A sum of squares for the transverse-field Ising model on a graph of five sites and six bonds

Each site has a spin ½ with Pauli matrices X, Y, Z, and a string is a product of these. Enclose the lowest eigenvalue E₀ of
  (a) H = −3Z₁Z₂ − 3Z₁Z₃ − 2Z₂Z₃ − 3Z₂Z₄ − 3Z₃Z₄ − Z₄Z₅ − 5X₁ − 2X₂ − 2X₃ − 4X₄ − 2X₅
  (b) H = −2Z₁Z₂ − 2Z₁Z₃ − 2Z₂Z₃ − 2Z₂Z₄ − 2Z₃Z₄ − 2Z₄Z₅ − 3X₁ − 3X₂ − 3X₃ − 3X₄ − 3X₅

Bounds are rounded outwards (lower ones down, upper ones up). Unless stated otherwise, percentages come from the rounded numbers as printed.

(a) Giving each term its own lowest eigenvalue, E₀ ≥ −30. The aim is to write the energy as a constant plus squares A†A, whose means cannot be negative. H is unchanged by the site permutation (2 3). Average the ground state over the group that this generates, and write ≃ between operators that then have equal means. Then H ≃ −6Z₁Z₂ − 2Z₂Z₃ − 6Z₂Z₄ − Z₄Z₅ − 5X₁ − 4X₂ − 4X₄ − 2X₅. In A†A, two strings with real coefficients leave a cross term only if they commute, and a relative factor i reverses that. Take
  A₁ = 2 − Z₄Z₅ − 2X₅
    A₁² = 9 − 4Z₄Z₅ − 8X₅
  A₂ = 6 − 8Z₃Z₄ − 2X₃ + iY₁Z₂ − iY₁Z₃ + 4iZ₃Y₄
    A₂†A₂ = 122 − 96Z₃Z₄ − 24X₃ − 64X₄ + 4Y₁Y₃ − 16Y₃Y₄ − 2Z₂Z₃ + 8Y₁Z₂Z₃Y₄ − 8Y₁Y₄ ≃ 122 − 96Z₂Z₄ − 24X₂ − 64X₄ + 4Y₁Y₂ − 16Y₂Y₄ − 2Z₂Z₃ + 8Y₁Z₂Z₃Y₄ − 8Y₁Y₄
  A₃ = 4 − 3Z₂Z₃ − 3X₃ + iY₁Z₂ − iY₁Z₃ − iY₂Z₃ + 3iZ₂Y₄ − 3iZ₃Y₄
    A₃†A₃ = 55 − 44Z₂Z₃ − 24X₃ + 6X₂ + 6Y₁Y₃ + 6Y₂Y₃ + 18Y₃Y₄ + 12Y₁Y₄ − 12Y₁Z₂Z₃Y₄ + 2Y₁Y₂ + 6Y₂Y₄ ≃ 55 − 44Z₂Z₃ − 18X₂ + 8Y₁Y₂ + 6Y₂Y₃ + 24Y₂Y₄ + 12Y₁Y₄ − 12Y₁Z₂Z₃Y₄
  A₄ = 8Z₁ − 6Z₃ − 5iY₁ − iY₂ + 2iY₃
    A₄†A₄ = 130 − 96Z₁Z₃ − 80X₁ − 24X₃ + 10Y₁Y₂ − 20Y₁Y₃ − 4Y₂Y₃ ≃ 130 − 96Z₁Z₂ − 80X₁ − 24X₂ − 10Y₁Y₂ − 4Y₂Y₃
Let W = 12A₁² + 3A₂†A₂ + 2A₃†A₃ + 3A₄†A₄, and compare it with the energy term by term:
operator | coefficient in W | in 48H
Z₁Z₂ | 3·(−96) = −288 | −288
Z₂Z₃ | 3·(−2) + 2·(−44) = −94 | −96
Z₂Z₄ | 3·(−96) = −288 | −288
Z₄Z₅ | 12·(−4) = −48 | −48
X₁ | 3·(−80) = −240 | −240
X₂ | 3·(−24) + 2·(−18) + 3·(−24) = −180 | −192
X₄ | 3·(−64) = −192 | −192
X₅ | 12·(−8) = −96 | −96
Y₁Y₂ | 3·4 + 2·8 + 3·(−10) = −2 | 0
Y₂Y₄ | 3·(−16) + 2·24 = 0 | 0
Y₁Z₂Z₃Y₄ | 3·8 + 2·(−12) = 0 | 0
Y₁Y₄ | 3·(−8) + 2·12 = 0 | 0
Y₂Y₃ | 2·6 + 3·(−4) = 0 | 0
1 | 12·9 + 3·122 + 2·55 + 3·130 = 974 | 0
So 48H ≃ W − 974 − 2Z₂Z₃ − 12X₂ + 2Y₁Y₂. As ⟨W⟩ ≥ 0 and no string's mean exceeds 1 in size, E₀ ≥ (−974 − 2 − 12 − 2)/48 = −165/8 = −20.625.

For an upper bound, take these blocks side by side (unnormalized, with Z = 1 on ↑):
  3|↑⟩ + |↓⟩ on site 1, with ⟨X₁⟩ = 3/5, ⟨Z₁⟩ = 4/5
  6|↑⟩ + |↓⟩ on site 2, with ⟨X₂⟩ = 12/37, ⟨Z₂⟩ = 35/37
  6|↑⟩ + |↓⟩ on site 3, with ⟨X₃⟩ = 12/37, ⟨Z₃⟩ = 35/37
  3|↑⟩ + |↓⟩ on site 4, with ⟨X₄⟩ = 3/5, ⟨Z₄⟩ = 4/5
  3|↑⟩ + 2|↓⟩ on site 5, with ⟨X₅⟩ = 12/13, ⟨Z₅⟩ = 5/13
A term's mean is the product of its parts' means in the blocks. This gives ⟨H⟩ = −3·(4/5)·(35/37) − 3·(4/5)·(35/37) − 2·(35/37)·(35/37) − 3·(35/37)·(4/5) − 3·(35/37)·(4/5) − (4/5)·(5/13) − 5·(3/5) − 2·(12/37) − 2·(12/37) − 4·(3/5) − 2·(12/13) ≤ −19.7218.

Hence −20.625 ≤ E₀ ≤ −19.7218, a gap of 4.6% of the trial energy's depth below the spectrum's mean (at 0). Numerically (uncertified) E₀ ≈ −20.1532, so the lower bound has 52% of the slack. Of the unrounded lower bound's slack in the ground state, in shares rounded to add up, the squares in turn hold 13%, 19%, 17%, 13%, and the leftover terms 38%.

(b) Term by term, E₀ ≥ −27. Average as before. Then H ≃ −4Z₁Z₂ − 2Z₂Z₃ − 4Z₂Z₄ − 2Z₄Z₅ − 3X₁ − 6X₂ − 3X₄ − 3X₅. Take
  A₁ = 9 − 3Z₂Z₄ − 3Z₄Z₅ − 8X₄ − 3iZ₃Y₄ + Z₂Z₅
    A₁†A₁ = 173 − 60Z₂Z₄ − 60Z₄Z₅ − 144X₄ + 36Z₂Z₅ + 18Z₂Z₃X₄ + 18Z₃X₄Z₅ − 48Z₃Z₄ − 16Z₂X₄Z₅ ≃ 173 − 108Z₂Z₄ − 60Z₄Z₅ − 144X₄ + 36Z₂Z₅ + 18Z₂Z₃X₄ + 2Z₂X₄Z₅
  A₂ = 6Z₁Z₂ − 3Z₂Z₃ − Z₂Z₄ − 4iY₁Z₂
    A₂†A₂ = 62 − 36Z₁Z₃ − 12Z₁Z₄ − 48X₁ + 6Z₃Z₄ ≃ 62 − 36Z₁Z₂ − 12Z₁Z₄ − 48X₁ + 6Z₂Z₄
  A₃ = 8 − 2Z₁Z₃ − 2Z₂Z₃ − 3Z₃Z₄ − 6X₃ + iZ₂Y₄
    A₃†A₃ = 118 − 32Z₁Z₃ − 32Z₂Z₃ − 48Z₃Z₄ − 96X₃ + 8Z₁Z₂ + 12Z₁Z₄ + 12Z₂Z₄ − 6Z₂Z₃X₄ ≃ 118 − 24Z₁Z₂ − 32Z₂Z₃ − 36Z₂Z₄ − 96X₂ + 12Z₁Z₄ − 6Z₂Z₃X₄
  A₄ = 2Z₃ + 2Z₄ − 9Z₅ + 8iY₅
    A₄†A₄ = 153 + 8Z₃Z₄ − 36Z₃Z₅ − 36Z₄Z₅ − 144X₅ ≃ 153 + 8Z₂Z₄ − 36Z₂Z₅ − 36Z₄Z₅ − 144X₅
Let W = A₁†A₁ + 3A₂†A₂ + 3A₃†A₃ + A₄†A₄:
operator | in W | in 48H
Z₁Z₂ | 3·(−36) + 3·(−24) = −180 | −192
Z₂Z₃ | 3·(−32) = −96 | −96
Z₂Z₄ | −108 + 3·6 + 3·(−36) + 8 = −190 | −192
Z₄Z₅ | −60 − 36 = −96 | −96
X₁ | 3·(−48) = −144 | −144
X₂ | 3·(−96) = −288 | −288
X₄ | −144 | −144
X₅ | −144 | −144
Z₂Z₅ | 36 − 36 = 0 | 0
Z₂Z₃X₄ | 18 + 3·(−6) = 0 | 0
Z₂X₄Z₅ | 2 | 0
Z₁Z₄ | 3·(−12) + 3·12 = 0 | 0
1 | 173 + 3·62 + 3·118 + 153 = 866 | 0
So 48H ≃ W − 866 − 12Z₁Z₂ − 2Z₂Z₄ − 2Z₂X₄Z₅. Thus E₀ ≥ (−866 − 12 − 2 − 2)/48 = −147/8 = −18.375.

For an upper bound, take these blocks side by side:
  |↑↑⟩ + 2|↑↓⟩ + 2|↓↑⟩ + 6|↓↓⟩ on sites 1 and 2, with ⟨X₁⟩ = ⟨X₂⟩ = 28/45, ⟨Z₁⟩ = ⟨Z₂⟩ = −7/9, ⟨Z₁Z₂⟩ = 29/45
  |↑↑↑⟩ + |↑↑↓⟩ + |↑↓↑⟩ + 2|↑↓↓⟩ + 2|↓↑↑⟩ + 2|↓↑↓⟩ + 4|↓↓↑⟩ + 7|↓↓↓⟩ on sites 3, 4 and 5, with ⟨X₃⟩ = 11/20, ⟨Z₃⟩ = −33/40, ⟨X₄⟩ = 5/8, ⟨Z₄⟩ = −3/4, ⟨X₅⟩ = 7/8, ⟨Z₃Z₄⟩ = 27/40, ⟨Z₄Z₅⟩ = 9/20
This gives ⟨H⟩ = −2·(29/45) − 2·(−7/9)·(−33/40) − 2·(−7/9)·(−33/40) − 2·(−7/9)·(−3/4) − 2·(27/40) − 2·(9/20) − 3·(28/45) − 3·(28/45) − 3·(11/20) − 3·(5/8) − 3·(7/8) = −772/45 ≤ −17.1555.

Hence −18.375 ≤ E₀ ≤ −17.1555, a gap of 7.1% of the trial energy's depth below the spectrum's mean (at 0). Numerically E₀ ≈ −17.8678, so the upper bound has 58% of the slack. The squares hold 5%, 36%, 20%, 6%, and the leftover terms 33%.